Sturmian bounds for H₅⁴⁺ as a piece of the triangular lattice

Nuclei 1–5, each of charge 1, are fixed in the xy plane at (0,0), (1,1), (3,1), (4,2) and (5,1), with x in units of 1.25 and y in units of 1.25√3. An electron in ℝ³, at distances r₁, …, r₅ from them, has H = −½Δ − 1/r₁ − … − 1/r₅ in atomic units. We enclose its ground energy E.

Bounds are rounded outwards (lower ones down, upper ones up), and the ratios Mv/v up for E's lower bound and down for its upper one. Gaps and percentages of −E come from the printed bounds.

The point group is Cs, and no two sites are equivalent. The table gives the distances Rᵢⱼ, the potential of the other charges Zⱼ, and ⟨H⟩ (rounded up) in each nucleus's own 1s orbital. Distances, overlaps and matrices are shown rounded, but used unrounded.
site | to 1 | to 2 | to 3 | to 4 | to 5 | Σ Zⱼ/Rᵢⱼ | 1s energy
1 | 0 | 2.5 | 4.33 | 6.61 | 6.61 | 0.933 | −1.42
2 | 2.5 | 0 | 2.5 | 4.33 | 5 | 1.23 | −1.71
3 | 4.33 | 2.5 | 0 | 2.5 | 2.5 | 1.43 | −1.90
4 | 6.61 | 4.33 | 2.5 | 0 | 2.5 | 1.18 | −1.66
5 | 6.61 | 5 | 2.5 | 2.5 | 0 | 1.15 | −1.63
Site 3 gives E ≤ −1.90, and merging all 5 units of charge gives E ≥ −12.5.

In the inner product of −½Δ + k²/2, k/rᵢ = Σₙ Pᵢₙ/n, where Pᵢₙ projects on the n² Sturmians of shell n about site i (hydrogen orbitals, all with exponent k). So H ≥ −k²/2 exactly when K = Σ ZᵢPᵢₙ/n is at most k (Birman–Schwinger). Past shell N, replacing 1/n by 1/(N+1) raises K and gives a lower bound on E, while replacing it by 0 gives an upper bound. As Σₙ Pᵢₙ = 1, either leaves a finite matrix.

For N = 1, K ≤ 2.5 + ½Σ ZᵢPᵢ₁, and that sum's nonzero eigenvalues are those of Mᵢⱼ = S(Rᵢⱼ)Zⱼ, with the overlap S(R) = (1+kR)e^(−kR). For a positive v, the top one lies between the least and greatest (Mv)ᵢ/vᵢ (Collatz–Wielandt). At k = 3.05, S(2.5) = 0.0042 and the rest are under 0.0005. With v = 1 the greatest ratio is 1.013. So K ≤ 2.5 + 1.013/2 ≤ 3.05, and E ≥ −4.65125.
For the upper bound, K ≥ Σ ZᵢPᵢ₁. At k = 1.33, S(2.5) = 0.156, S(4.33) = 0.021, S(5) = 0.0099 and S(6.61) = 0.0015. Here are M and a v:
M | 1 | 2 | 3 | 4 | 5 | v | Mv/v
1 | 1 | 0.156 | 0.021 | 0.001 | 0.001 | 1 | 1.585
2 | 0.156 | 1 | 0.156 | 0.021 | 0.010 | 3 | 1.352
3 | 0.021 | 0.156 | 1 | 0.156 | 0.156 | 5 | 1.346
4 | 0.001 | 0.021 | 0.156 | 1 | 0.156 | 4 | 1.366
5 | 0.001 | 0.010 | 0.156 | 0.156 | 1 | 4 | 1.357
So K reaches 1.346 ≥ 1.33, and E ≤ −0.88445.

More shells, with k tuned, give these bounds in interval arithmetic. Only functions invariant under Cs are needed, as the ground state is positive.
N | functions | tail 5/(N+1) | lower | upper | gap/(−E) | time
1 | 5 | 5/2 | −4.52 | −0.90 | 182% | 20 ms
2 | 20 | 5/3 | −2.81 | −1.24 | 79% | 20 ms
3 | 50 | 5/4 | −2.28 | −1.55 | 37% | 20 ms
4 | 100 | 1 | −2.11 | −1.74 | 19% | 30 ms
6 | 280 | 5/7 | −2.019 | −1.920 | 5.0% | 60 ms
8 | 600 | 5/9 | −2.002 | −1.970 | 1.6% | 0.3 s
12 | 1820 | 5/13 | −1.9943 | −1.9853 | 0.45% | 3.2 s
From N = 8 to 12 the gap falls like N^−3.1. The upper bound passes site 3's −1.90 by N = 6. An uncertified Ritz calculation in 251 Gaussians gives −1.9909.

A cut only misprices the weight beyond it. Here, uncertified, are the N = 12 trial state's weights ⟨Pᵢₙ⟩ in percent, the Gaussians' ⟨1/rᵢ⟩ = −∂E/∂Zᵢ, and the same derivative of the N = 2 lower bound.
site | n=1 | 2 | 3 | 4 | 5 | 6 | 7 | 8 | n>8 | ⟨1/rᵢ⟩ | at N=2
1 | 0.3 | 1.2 | 4.6 | 11.4 | 18.8 | 22.6 | 18.9 | 10.1 | 12.1 | 0.224 | 0.749
2 | 7.5 | 11.5 | 21.4 | 27.7 | 18.2 | 7.0 | 2.3 | 1.0 | 3.4 | 0.414 | 0.864
3 | 49.8 | 28.8 | 13.6 | 4.9 | 1.2 | 0.4 | 0.4 | 0.3 | 0.6 | 0.892 | 1.31
4 | 12.3 | 20.5 | 29.7 | 22.3 | 7.7 | 2.9 | 1.3 | 0.9 | 2.4 | 0.515 | 1.13
5 | 10.0 | 18.4 | 29.3 | 23.9 | 9.2 | 3.6 | 1.9 | 1.0 | 2.7 | 0.483 | 1.12
So ⟨−½Δ⟩ ≈ −1.991 + 0.224 + 0.414 + 0.892 + 0.515 + 0.483 ≈ 0.54. Cutting only some sites from 8 shells to 2 drops the lower bound from −2.002 to −2.239 for {1} (12% of −E), −2.136 for {2} (6.7%), −2.103 for {5} (5.1%), −2.089 for {4} (4.4%) and −2.024 for {3} (1.1%).

Multiplying every length by t, at N = 8, with the nuclear repulsion U ≥ 2.964/t:
t | E | gap/(−E) | E + U at least
0.25 | [−5.0983, −5.0905] | 0.15% | 6.75
0.5 | [−3.271, −3.257] | 0.43% | 2.65
0.75 | [−2.461, −2.440] | 0.86% | 1.49
1 | [−2.002, −1.970] | 1.6% | 0.962
1.25 | [−1.709, −1.661] | 2.9% | 0.662
1.5 | [−1.509, −1.442] | 4.6% | 0.467
2 | [−1.28, −1.15] | 11% | 0.202